How low can the lattice energy of rigid-ion Gd₂S₂Te be, over all crystal structures?

Ions are modelled as classical hard spheres with central point charges: Gd³⁺ of radius 1 Å, S²⁻ of radius 1.85 Å and Te²⁻ of radius 2.2 Å. Two ions that don't overlap have the energy Z_i Z_j/r, with r in Å, so the unit is e²/(4πε₀ Å), about 14.4 eV. The radii only define a model, which needn't reproduce a real compound. Bound E₀, the infimum of the Ewald energy per formula unit over all periodic arrangements with the composition Gd₂S₂Te, at any density and with any cell.

Bounds are rounded outwards (lower ones down, upper ones up), and the separate crystals' energies up. Gaps come from the printed bounds, as does the final percentage saved, which is rounded up.

Onsager spreads each charge over its ion's surface. By Newton's theorem no pair energy changes, and the total with the self-energies Z²/(2R) is a nonnegative field energy. So E₀ ≥ −(18/1 + 8/1.85 + 4/2.2)/2 ≈ −(18 + 4.3243 + 1.8182)/2 ≥ −12.08. Shells of like sign may overlap, since that only lowers their repulsion. So the cations' shells can grow by δ if the anions' shrink by δ. The best δ solves 18/(1 + δ)² = 8/(1.85 − δ)² + 4/(2.2 − δ)², and δ = 0.62 gives E₀ ≥ −(18/1.62 + 8/1.23 + 4/1.58)/2 ≈ −(11.1111 + 6.5041 + 2.5316)/2 ≥ −10.08.

The contact distances are Gd–Gd 2, Gd–S 2.85, Gd–Te 3.2, S–S 3.7, S–Te 4.05, Te–Te 4.4, and the radius ratios are 0.54 and 0.45. Each structure type (or its antitype) below has its free parameters tuned within a range and is shrunk until ions touch. Only the nearest shells are listed.
type | S around Gd | Te around Gd | touching, to 0.5% | volume (Å³) | E, at most
La₂O₂S (c/a = 1.77) | 3 at 2.85, 1 at 3.24 | 3 at 3.53, 3 at 5.93 | Gd–S, S–S, S–Te | 165 | −8.234
The first is P-3m1 with a = 4.758 and c/a = 1.773, Gd at (1/3, 2/3, 0.263), S at (1/3, 2/3, 0.647), Te at (0, 0, 0). Separate crystals, (2/3) Gd₂S₃ (corundum type, −8.7682 each) + (1/3) Gd₂Te₃ (corundum type, −7.7239 each), give −8.420, which is lower.
The La₂O₂S type lies 1.846 above the better smearing bound. No shells overlap in it, so all of that is field energy.

More generally, replace each pair energy by a smooth h_ij(r) that is no larger beyond contact. If the matrix of Fourier transforms ĥ_ij(k) is positive semidefinite, the sum of h over all pairs and self-pairs is a sum of squares over k, so E₀ ≥ −[2h_GdGd(0) + 2h_SS(0) + h_TeTe(0)]/2. A semidefinite program takes h_ij as a Gaussian-smoothed pair energy plus a polynomial in r² times a Gaussian, and interval arithmetic verifies it. Its dual is the relaxed optimum, a set of neighbour shells (uncertified, and counted only above 0.02 neighbours) that no crystal need have. Gaps are relative to the best lattice energy found.
method | S touching Gd | Te touching Gd | h_GdGd(0), h_SS(0), h_TeTe(0) | lower bound | gap | seconds (per Gaussian width)
ionic radii | – | – | 9.000, 2.162, 1.818 | −12.08 | 43% | –
shifted radii | – | – | 5.556, 3.252, 2.532 | −10.08 | 20% | –
degree 3 | 5.57 | 2.63 | 4.619, 3.166, 2.494 | −9.032 | 7.3% | 0.6
degree 7 | 5.06 | 2.21 | 4.2651, 3.2703, 2.5334 | −8.803 | 4.5% | 1.4
degree 15 | 4.96 | 2.15 | 4.2872, 3.2272, 2.5062 | −8.768 | 4.1% | 2.1
degree 23 | 4.95 | 2.15 | 4.285, 3.228, 2.507 | −8.767 | 4.1% | 3.1
So −8.767 ≤ E₀ ≤ −8.420.

nearest shells | relaxed optimum | La₂O₂S type
Gd around Gd | 13.1 at 4.54, 20.6 at 7.31 | 6 at 4.76, 3 at 4.85
S around Gd | 4.95 at 2.85, 7.19 at 4.94 | 3 at 2.85, 1 at 3.24
Te around Gd | 2.15 at 3.20, 2.67 at 5.32 | 3 at 3.53, 3 at 5.93
S around S | 8.12 at 3.70, 9.95 at 5.65 | 3 at 3.70, 6 at 4.76
Te around S | 4.53 at 4.05, 3.05 at 6.03 | 3 at 4.05, 3 at 6.11
Te around Te | 0.24 at 4.40, 5.55 at 6.40 | 6 at 4.76, 6 at 8.24
Without the hard cores between like charges, the bound falls to −9.002, and the optimum has S–S pairs at 3.25 and S–Te pairs at 3.71.

So forming Gd₂S₂Te from the separate crystals above can save at most 4.2% of their lattice energy.